Bosons in a Landau level at ν = 6 with V₀, V₂ and V₄ repulsion: bounds in the thermodynamic limit

Bosons are restricted to a Landau level of the infinite plane, at filling ν = 6. Pairs of relative angular momentum m have the energies V₀ = 1, V₂ = 0.5 and V₄ = 0.25, and the others none. The magnetic length is 1. Bound e, the least energy per particle of a translation-invariant state.

Bounds are rounded outwards (lower ones down, upper ones up). Gaps come from the printed numbers.

Uncorrelated bosons have e₀ = 2ν Σ V_m = 21. A condensate with one vortex per cell has e = ν Σ_G u(G) over the reciprocal lattice, with u = Σ V_m L_m(G²) exp(−G²/2) = (7/4 − 2 G² + G⁴ − (1/6) G⁶ + (1/96) G⁸) exp(−G²/2). Averaged over translations, these bound e from above. Each u is taken at the unrounded G, and r collects the further shells and the rounding.
Triangular, G ≈ 0, 2.69, 4.67, 5.39: 6·[1.75 + 6·0.135 + 6·0.0197 + 6·0.00205 + r] ≤ 16.16, with r ≈ 0.002.
Square, G ≈ 0, 2.51, 3.54, 5.01: 6·[1.75 + 4·0.154 + 4·0.119 + 4·0.00730 + r] ≤ 17.26, with r ≈ 0.004.
Centred rectangular of aspect 6.5 (the best of 32 further shapes), G ≈ 0, 1.39, 2.78, 4.17: 6·[1.75 + 2·0.214 + 2·0.131 + 2·0.0577 + r] ≤ 16.16, with r ≈ 0.137.

The pair projector on m has the Fourier transform 4π L_m(q²) exp(−q²/2), with Laguerre's L_m. A positive-definite interaction costs at least its Hartree energy less its self-energy, which for that projector is ν − (−1)^m per particle. Pairs with odd m don't occur, so their energies can be changed freely, and the others can be lowered. So use any pair energies w_m with w_m ≤ V_m for even m and P(x) = Σ w_m L_m(x) ≥ 0 for x = q² ≥ 0. Then e ≥ 5 Σ_even w_m + 7 Σ_odd w_m.
With w₀, …, w₃ = 1, 0.36, 0.5, 0, Σ w_m L_m(x) = 1.86 − 1.36 x + 0.5 x²/2!. An exact root count shows P ≥ 0, with a local minimum of 0.010 at q ≈ 1.65. So e ≥ 5·1.5 + 7·0.36 ≥ 10.02.
With w₀, …, w₇ = 1, 0.516, 0.488, 0.314, 0.25, 0.089, 0, −0.011, Σ w_m L_m(x) = 2.646 − 3.802 x + 3.589 x²/2! − 1.819 x³/3! + 0.31 x⁴/4! + 0.142 x⁵/5! − 0.077 x⁶/6! + 0.011 x⁷/7!. An exact root count shows P ≥ 0, with local minima of 0.00085 at q ≈ 1.32, 0.0020 at q ≈ 2.75 and 1.9 at q ≈ 4.72. So e ≥ 5·1.738 + 7·0.908 ≥ 15.04.

The table gives the best such bound, with w_m to six places, as more m are used, so its rows are separate certificates that can beat the more coarsely rounded working above. It also describes the dual optimum (uncertified): the rings where P = 0, which carry all its structure factor, and its pairs per particle in each channel, which would be 12 without correlations.
m ≤ | e ≥ | gap | first rings, q | pairs, m = 0, 2, … | time
1 | 5.00 | 231% | – | 5.00 | 80 ms
3 | 10.06 | 126% | 1.65 | 9.04, 2.04 | 0.2 s
5 | 14.11 | 42% | 1.35, 2.93 | 12.1, 1.90, 4.19 | 0.2 s
7 | 15.05 | 23% | 1.32, 2.75, 4.73 | 13.1, 0, 7.74, 29.3 | 0.4 s
9 | 15.05 | 23% | 1.32, 2.74, 4.73 | 13.1, 0, 7.66, 29.2 | 0.4 s
13 | 15.12 | 21% | 1.32, 2.71, 4.53 | 13.1, 0, 8.11, 27.4 | 0.5 s
21 | 15.13 | 21% | 1.32, 2.72, 4.49 | 13.1, 0, 8.31, 27.4 | 0.6 s
33 | 15.13 | 21% | 1.32, 2.71, 4.48 | 13.1, 0, 8.27, 27.3 | 0.8 s
So 15.13 ≤ e ≤ 16.16, with the lower bound from the row m ≤ 21, whose own certificate isn't printed. Gaps are shares of e₀ − 16.16 = 4.84, and include the trial state's error.

Other fillings, with m ≤ 21:
ν | e ≥ | e ≤ | best state tried
2/3 | 0.96 | 1.80 | centred rectangular of aspect 6.5
3/2 | 3.17 | 4.04 | centred rectangular of aspect 6.5
3 | 7.16 | 8.08 | centred rectangular of aspect 6.5
20 | 52.34 | 53.85 | centred rectangular of aspect 6.5